Ising model on the strained kagome lattice, with J₁, J₂, J₃, J₄ and J₄″

The infinite strained kagome lattice has sites (1,−1), (1,1) of type A and (2,0) of type B, repeated with periods (4,0) and (2,2), with metric R² = x² + 4y². Each site has a spin σ = ±1, and H = Σ J σᵢσⱼ, counting each pair once, with couplings labelled by symmetry class.

class | R² | example | pairs per site
1 | 4 | (−1,1) to (1,1), A–A | 2/3
2 | 5 | (1,1) to (2,0), A–B | 4/3
3 | 13 | (1,1) to (−2,0), A–B | 4/3
4 | 16 | (1,−1) to (1,1), A–A, no site at its midpoint | 2/3
4″ | 16 | (−2,0) to (2,0), B–B | 1/3

Bound the ground-state energy per site, E₀, for (J₁, J₂, J₃, J₄, J₄″) = (4, 3, −1, −1, −1), (−5, −3, 4, 4, 4), (3, −2, 1, −2, −2) and (4, −2, −1, −1, 1).

With spatial averages C = ⟨σᵢσⱼ⟩, the energy per site is E = (2/3)J₁C₁ + (4/3)J₂C₂ + (4/3)J₃C₃ + (2/3)J₄C₄ + (1/3)J₄″C₄″. An inequality that holds in every state of a small cluster can be averaged over all the cluster's symmetry images. That makes it a linear constraint on these moments in any configuration, periodic or not. Below, a, b, c, … are the values on a cluster's sites, in order, and brackets give the classes of their pairs. Each step adds a constraint that the last optimum violates, and minimizes E again. The steps were picked from a wider search, with the final certificate known.

For (4, 3, −1, −1, −1), E = (8/3)C₁ + 4C₂ − (4/3)C₃ − (2/3)C₄ − (1/3)C₄″. Term by term, E ≥ −9 at the moments (C₁, C₂, C₃, C₄, C₄″) = (−1, −1, 1, 1, 1).
On the triangle a (−1,1), b (1,1), c (0,2) [ab in class 1; ac, bc in 2], ⟨(a+b+c)²⟩ = 3 + 2C₁ + 4C₂ ≥ 1, as the sum is odd, so L₁ = 1 + C₁ + 2C₂ ≥ 0. It was −2 at the last optimum; now linear programming gives E ≥ −5 at (−1, 0, 1, 1, 1).
On the triangle a (2,0), b (−1,1), c (1,1) [bc in 1; ac in 2; ab in 3], (b+c−a)² ≥ 1 gives L₂ = 1 + C₁ − C₂ − C₃ ≥ 0. It was −1; now E ≥ −41/9 at (−1/3, −1/3, 1, 1, 1).
On (−2,0), (2,0), (1,1) [bc in 2; ac in 3; ab in 4″], (b+c−a)² ≥ 1 gives L₃ = 1 + C₂ − C₃ − C₄″ ≥ 0. It was −4/3; now E ≥ −37/9 at (−1/3, −1/3, 1, 1, −1/3).
The certificate is E + 37/9 = (19/9)L₁ + (5/9)L₂ + (1/3)L₃ + (4/9)(1 − C₃) + (2/3)(1 − C₄), in which no term is negative. From above, a search of periodic cells suggests σ = +1 only where x ≡ 0 mod 3 (9-site cell). Per cell 4 of 6, 8 of 12, 0 of 12, 0 of 6 and 2 of 3 pairs are antiparallel, which matches the optimum, so E₀ = −37/9.
Relative to the ordering energy (a uniformly random configuration’s energy minus this one’s), 37/9, the gap went 119%, 22%, 11%, 0, and dropping one constraint reopens it to 103% (L₁), 14% (L₂) or 11% (L₃). For general couplings the multipliers are (2J₁ + 4J₂ + J₄″)/9 on L₁, (4J₁ − 4J₂ − J₄″)/9 on L₂, −J₄″/3 on L₃, (4J₂ + 4J₄″ − 4J₁ − 12J₃)/9 on (1 − C₃) and −2J₄/3 on (1 − C₄). Varying J₃ alone, the proof holds for J₃ ≤ −2/3. Above −2/3 the structure is beaten by σ = −1 only where x ≡ 0, 1 mod 4 (6-site cell), with moments (−1, 0, 0, 1, 1).

For (−5, −3, 4, 4, 4), E = −(10/3)C₁ − 4C₂ + (16/3)C₃ + (8/3)C₄ + (4/3)C₄″. With L₁ to L₃, E ≥ −50/3 at (1, 1, −1, −1, −1).
On the sites of L₂, (a+b−c)² ≥ 1 gives L₄ = 1 − C₁ − C₂ + C₃ ≥ 0. It was −2; now E ≥ −10 at (−1, 1, −1, −1, −1).
On (1,−1), (−2,0), (1,1) [ab, bc in 3; ac in 4], (a+b+c)² ≥ 1 gives L₅ = 1 + 2C₃ + C₄ ≥ 0. It was −2; now E ≥ −8 at (0, 1, 0, −1, −1).
On the sites of L₃, (a+b−c)² ≥ 1 gives L₆ = 1 − C₂ − C₃ + C₄″ ≥ 0. It was −1; now E ≥ −22/3 at (1, 0, 0, −1, −1).
The certificate is E + 22/3 = (10/3)L₄ + (4/3)L₅ + (2/3)L₆ + (4/3)(1 + C₄) + (2/3)(1 + C₄″). Take σ = −1 only at (2,0), (−1,1), (1,1), (3,1), (0,2), (1,5), with periods (8,0), (4,4) (12-site cell). Per cell 0 of 8, 8 of 16, 8 of 16, 8 of 8 and 4 of 4 pairs are antiparallel, which matches the optimum, so E₀ = −22/3.
Relative to the ordering energy, 22/3, the gap went 127%, 36%, 9.1%, 0, and dropping one constraint reopens it to 55% (L₄), 36% (L₅) or 9.1% (L₆). The simpler choice of σ = −1 only where x ≡ 0, 1, 2 mod 6 (9-site cell) has moments (−1/3, 1/3, −1, 1, −1/3), so the certificate's nonzero terms are L₆ = 4/3, 1 + C₄ = 2 and 1 + C₄″ = 2/3, and it lies (2/3)·(4/3) + (4/3)·2 + (2/3)·(2/3) = 4 above the lower bound.

For (3, −2, 1, −2, −2), E = 2C₁ − (8/3)C₂ + (4/3)C₃ − (4/3)C₄ − (2/3)C₄″. With L₁ to L₆, E ≥ −8 at (−1, 1, −1, 1, 1).
On the sites of L₁, (a+b−c)² ≥ 1 gives L₇ = 1 + C₁ − 2C₂ ≥ 0. It was −2; now E ≥ −16/3 at (−1, 0, −1, 1, 1).
On the sites of L₃, (a−b+c)² ≥ 1 gives L₈ = 1 − C₂ + C₃ − C₄″ ≥ 0. It was −1; now E ≥ −14/3 at (−1, 0, −1, 1, 0).
On the sites of L₂, (a+b+c)² ≥ 1 gives L₉ = 1 + C₁ + C₂ + C₃ ≥ 0. It was −1; now E ≥ −4 at (−1, 0, 0, 1, 1).
The certificate is E + 4 = (4/3)L₇ + (2/3)L₈ + (2/3)L₉ + (4/3)(1 − C₄). Take σ = −1 only where x ≡ 0, 1 mod 4 (6-site cell). Per cell 4 of 4, 4 of 8, 4 of 8, 0 of 4 and 0 of 2 pairs are antiparallel, which matches the optimum, so E₀ = −4.
Relative to the ordering energy, 4, the gap went 100%, 33%, 17%, 0, and dropping one constraint reopens it to 67% (L₇), 22% (L₈) or 17% (L₉). For general couplings the multipliers are (2J₃ + J₄″ − 2J₂)/3 on L₇, −J₄″/3 on L₈, (4J₃ + J₄″)/3 on L₉, (2J₁ + 2J₂ − 6J₃ − 2J₄″)/3 on (1 + C₁) and −2J₄/3 on (1 − C₄). Varying J₂ alone, the proof holds for −2 ≤ J₂ ≤ 0. Below −2 the structure is beaten by σ = −1 only where x ≡ 0, 1, 2 mod 6 (9-site cell), with moments (−1/3, 1/3, −1, 1, −1/3).

For (4, −2, −1, −1, 1), E = (8/3)C₁ − (8/3)C₂ − (4/3)C₃ − (2/3)C₄ + (1/3)C₄″. With L₁ to L₉, E ≥ −11/3 at (−1, 0, 0, 1, −1).
The certificate is E + 11/3 = (4/3)L₂ + (2/3)L₇ + (2/3)(1 + C₁) + (2/3)(1 − C₄) + (1/3)(1 + C₄″). Take σ = −1 only at (1,−1), (2,0), (1,1), (0,2), (1,3), (1,5), with periods (8,0), (4,4) (12-site cell). Per cell 8 of 8, 8 of 16, 8 of 16, 0 of 8 and 4 of 4 pairs are antiparallel, which matches the optimum, so E₀ = −11/3.
Relative to the ordering energy, 11/3, dropping one constraint reopens the gap to 27% (L₂) or 36% (L₇). As C₂ = −(1/2)L₇ + (1/2)(1 + C₁), any configuration within ε of E₀ has −(3/4)ε ≤ C₂ ≤ (3/4)ε.

The searches whose results were kept took under 0.01 s, with candidate clusters and inequalities already listed.